Is there a gap in a chain of 4 species with biased exchange?

Each site of an infinite chain has the states |0⟩, |1⟩, |2⟩, |3⟩, and H = Σhᵢ, where hᵢ acts on 2 consecutive sites as P₁ + P₂ + P₃ + P₄ + P₅ + P₆, with orthogonal projectors on
P₁: 3|01⟩ − |10⟩
P₂: 2|02⟩ − 3|20⟩
P₃: 3|03⟩ − |30⟩
P₄: 3|12⟩ − |21⟩
P₅: |13⟩ − 2|31⟩
P₆: 3|23⟩ − |32⟩
Bound Δ, the infimum of the positive spectrum over all finite defects and domain walls between zero-energy states.

All bounds are rounded outwards (lower ones down, upper ones up). The percentage after “at least” comes from the printed bounds, and is rounded down.

The moves conserve the counts N(1), N(2) and N(3). Up to period 3, the repeating patterns on which no term acts are 0, 1, 2 and 3.

Upper bounds. H maps a finite defect in such patterns only to other shapes and positions of it, and any positive level among these is at least Δ (z is the Bloch phase per step, tried at ±1). A search of hundreds of defects for low levels gave these examples:
- …000 1 000… only hops, in steps of 1. On it 10H = 10 − 3z − 3z⁻¹. At z = 1 this is 2/5.
- …111 3 111… only hops, in steps of 1. On it 5H = 5 − 2z − 2z⁻¹. At z = 1 this is 1/5.
- …000 2 000… only hops, in steps of 1. On it 13H = 13 − 6z − 6z⁻¹. At z = 1 this is 1/13.
- …333 22 111… reaches more than 1000 shapes. Keeping 3, 10, 40, 200, 1000 of them, always adding the narrowest neighbour (widths up to 3, 4, 5, 7, 8), and minimizing ⟨H²⟩/⟨H⟩, which ignores zero modes, gives Δ ≤ 0.744, 0.295, 0.0692, 0.0150, 0.0111.

On 3 sites, h₁+h₂ splits the strings on which it acts into connected classes:
001 010 100 (and 7 more with this spectrum): [[9,−3,0], [−3,10,−3], [0,−3,1]]/10, eigenvalues 0, 7/10, 13/10
002 020 200 (and 1 more with this spectrum): [[4,−6,0], [−6,13,−6], [0,−6,9]]/13, eigenvalues 0, 7/13, 19/13
012 021 102 120 201 210: [[234,−39,−39,0,0,0], [−39,53,0,0,−60,0], [−39,0,53,−60,0,0], [0,0,−60,207,0,−39], [0,−60,0,0,207,−39], [0,0,0,−39,−39,26]]/130, characteristic polynomial x(x − 2)(1300x² − 2600x + 567)², eigenvalues 0, 0.249 (×2), 1.75 (×2), 2
013 031 103 130 301 310 (and 1 more with this spectrum): [[11,−4,−3,0,0,0], [−4,17,0,0,−3,0], [−3,0,10,−3,0,0], [0,0,−3,3,0,−4], [0,−3,0,0,10,−3], [0,0,0,−4,−3,9]]/10, eigenvalues 0, 7/10 (×2), 13/10 (×2), 2
113 131 311 (and 1 more with this spectrum): [[1,−2,0], [−2,5,−2], [0,−2,4]]/5, eigenvalues 0, 3/5, 7/5
123 132 213 231 312 321: [[18,−3,−3,0,0,0], [−3,3,0,0,−4,0], [−3,0,3,−4,0,0], [0,0,−4,17,0,−3], [0,−4,0,0,17,−3], [0,0,0,−3,−3,2]]/10, characteristic polynomial x(x − 2)(20x² − 40x + 7)², eigenvalues 0, (10 − √65)/10 (×2), (10 + √65)/10 (×2), 2

Lower bounds. Let εₘ be the least nonzero level of m consecutive terms with open ends. Terms more than 1 apart commute, so their products are ≥ 0, and ‖h‖ ≤ 1. Squaring the block and adding its translates, as Knabe did, then gives Δ ≥ (mεₘ − 1)/(m − 1), which no length below makes positive. A semidefinite program also looks for a γ for which H² − γH splits into positive m-term pieces and positive distant products, so Δ ≥ γ.
m | largest matrix | εₘ ≥ | in the class of | unknowns in the program | γ | seconds
2 | 6 | 0.1937 | 123 | 6 | fails (≈ −0.61) | 0.03
3 | 24 | 0.0749 | 1123 | 96 | fails (≈ −0.13) | 0.08
4 | 60 | 0.0307 | 11233 | 1230 | fails (≈ −0.074) | 1
5 | 180 | 0.0117 | 111223 | – | not run | 0.3

So Δ ≤ 0.0111, and none of these lower bounds is positive. The level ε₅ exceeds Δ by at least 5.4%.